Model of an ion on its third red and first blue sidebands with a Kerr term: which of two sectors lies lower

A doublet (σz = ±1, σ₊ = σ₋† = |↑⟩⟨↓|) couples to an untruncated oscillator a. In units of a's quantum,
H = a†a + 2.5σz + 0.05a†²a² + 0.02(a³σ₊ + a†³σ₋) + 0.4(a†σ₊ + aσ₋).
E₁ is the lowest energy among the states that H connects to |0,↓⟩ (no quanta), and E₂ the same for |1,↓⟩. Enclose E₂ − E₁.

Bounds are rounded outwards (lower ones down, upper ones up), and pivots are rounded down. Gaps come from the printed numbers.

First sector. a³σ₊ annihilates |0,↓⟩, and a†σ₊ and a†³σ₋ alternately generate |0,↓⟩, |1,↑⟩, |4,↓⟩, |5,↑⟩, |8,↓⟩, …. In this chain d(n) = ⟨n|H|n⟩ and β(n) = ⟨n−1|H|n⟩², counting sites from 0.
|4j,↓⟩: d(2j) = 4j − 2.5 + 0.05(4j)(4j−1) = 0.8j² + 3.8j − 2.5, β(2j) = 0.0004(4j)(4j−1)(4j−2).
|4j+1,↑⟩: d(2j+1) = (4j+1) + 2.5 + 0.05(4j+1)(4j) = 0.8j² + 4.2j + 3.5, β(2j+1) = 0.16(4j+1).
Thus d = −2.5, 3.5, 2.1, 8.5, 8.3, 15.1, 16.1, 23.3, … and β = 0, 0.16, 0.0096, 0.8, 0.1344, 1.44, 0.528, 2.08, ….

Second sector. a³σ₊ annihilates |1,↓⟩, and a†σ₊ and a†³σ₋ alternately generate |1,↓⟩, |2,↑⟩, |5,↓⟩, |6,↑⟩, |9,↓⟩, ….
|4j+1,↓⟩: d(2j) = (4j+1) − 2.5 + 0.05(4j+1)(4j) = 0.8j² + 4.2j − 1.5, β(2j) = 0.0004(4j+1)(4j)(4j−1).
|4j+2,↑⟩: d(2j+1) = (4j+2) + 2.5 + 0.05(4j+2)(4j+1) = 0.8j² + 4.6j + 4.6, β(2j+1) = 0.16(4j+2).
Thus d = −1.5, 4.6, 3.5, 10, 10.1, 17, 18.3, 25.6, … and β = 0, 0.32, 0.024, 0.96, 0.2016, 1.6, 0.6864, 2.24, ….

In the first sector, ψ = (50, −3) has Σψ² = 2509 and Σdψ² = −6250 + 31.5 = −6218.5, and the links subtract 2(150√0.16) ≥ 120, so ⟨H⟩ ≤ (−6218.5 − 120)/2509 ≤ −2.526. For any weight q > 0, a link can lower the energy by at most qψ(n)² + (β/q)ψ(n−1)², by a completed square. So H ≥ diag R, with R(n) = d(n) − q(n) − β(n+1)/q(n+1) and q(0) = 0. In the second sector, q(2j) = 0.05(4j+1)(4j) and q(2j+1) = 1.6(4j+2) give
R(2j) = 0.8j² + 4.2j − 1.5 − 0.05(4j+1)(4j) − 0.1 = 4j − 1.6,
R(2j+1) = 0.8j² + 4.6j + 4.6 − 1.6(4j+2) − 0.008(4j+3) = 0.8j² − 1.832j + 1.376.
Beyond site 3, R(n) ≥ R(5) = 0.912 ≥ x = −1.554, so there the pivots of H − x, eliminated inwards by p(n) = d(n) − x − β(n+1)/p(n+1), are at least q(n). From q(4) = 3.6, rounding down:
p(3): 11.554 − 0.2016/3.6 → 11.498
p(2): 5.054 − 0.96/11.498 → 4.97
p(1): 6.154 − 0.024/4.97 → 6.149
p(0): 0.054 − 0.32/6.149 → 0.001
All are positive, so E₂ ≥ −1.554 > −2.526 ≥ E₁.

Conversely, for E₂, ψ = (10, −1) has Σψ² = 101 and Σdψ² = −150 + 4.6 = −145.4, and the links subtract 2(10√0.32) ≥ 11.31, so ⟨H⟩ ≤ (−145.4 − 11.31)/101 ≤ −1.551. For E₁, q(2j) = 0.05(4j)(4j−1) and q(2j+1) = 1.6(4j+1) give
R(2j) = 0.8j² + 3.8j − 2.5 − 0.05(4j)(4j−1) − 0.1 = 4j − 2.6,
R(2j+1) = 0.8j² + 4.2j + 3.5 − 1.6(4j+1) − 0.008(4j+2) = 0.8j² − 2.232j + 1.884.
Beyond site 3, R(n) ≥ R(5) = 0.62 ≥ x = −2.528, and from q(4) = 2.8:
p(3): 11.028 − 0.1344/2.8 → 10.98
p(2): 4.628 − 0.8/10.98 → 4.555
p(1): 6.028 − 0.0096/4.555 → 6.025
p(0): 0.028 − 0.16/6.025 → 0.001
Hence 0.972 ≤ E₂ − E₁ ≤ −1.551 + 2.528 = 0.977.

With more digits, and the two gaps' sum relative to the splitting of about 0.975:
last site kept | E₁ | E₂ | both gaps/splitting | decided | time
1 | [−2.526620, −2.526549] | [−1.55222, −1.55201] | 2.9e-4 | yes | 6 ms
2 | [−2.52655850, −2.52655829] | [−1.55205614, −1.55205533] | 1.0e-6 | yes | 8 ms
3 | [−2.5265584399, −2.5265584392] | [−1.5520560038, −1.5520560004] | 4.2e-9 | yes | 8 ms
So 0.9745024354 ≤ E₂ − E₁ ≤ 0.9745024395 from the last row, against 1 without the coupling. The last row's upper states have ⟨a†a⟩ ≈ 0.00440 and ⟨σz⟩ ≈ −0.991, against ⟨a†a⟩ ≈ 1.01 and ⟨σz⟩ ≈ −0.983 (uncertified).

With the couplings scaled by λ:
λ | E₂ − E₁
0.25 | [0.998, 0.999]
0.5 | [0.993, 0.994]
0.75 | [0.985, 0.986]
1 | [0.974, 0.975]
1.25 | [0.960, 0.961]
1.5 | [0.943, 0.944]
2 | [0.901, 0.902]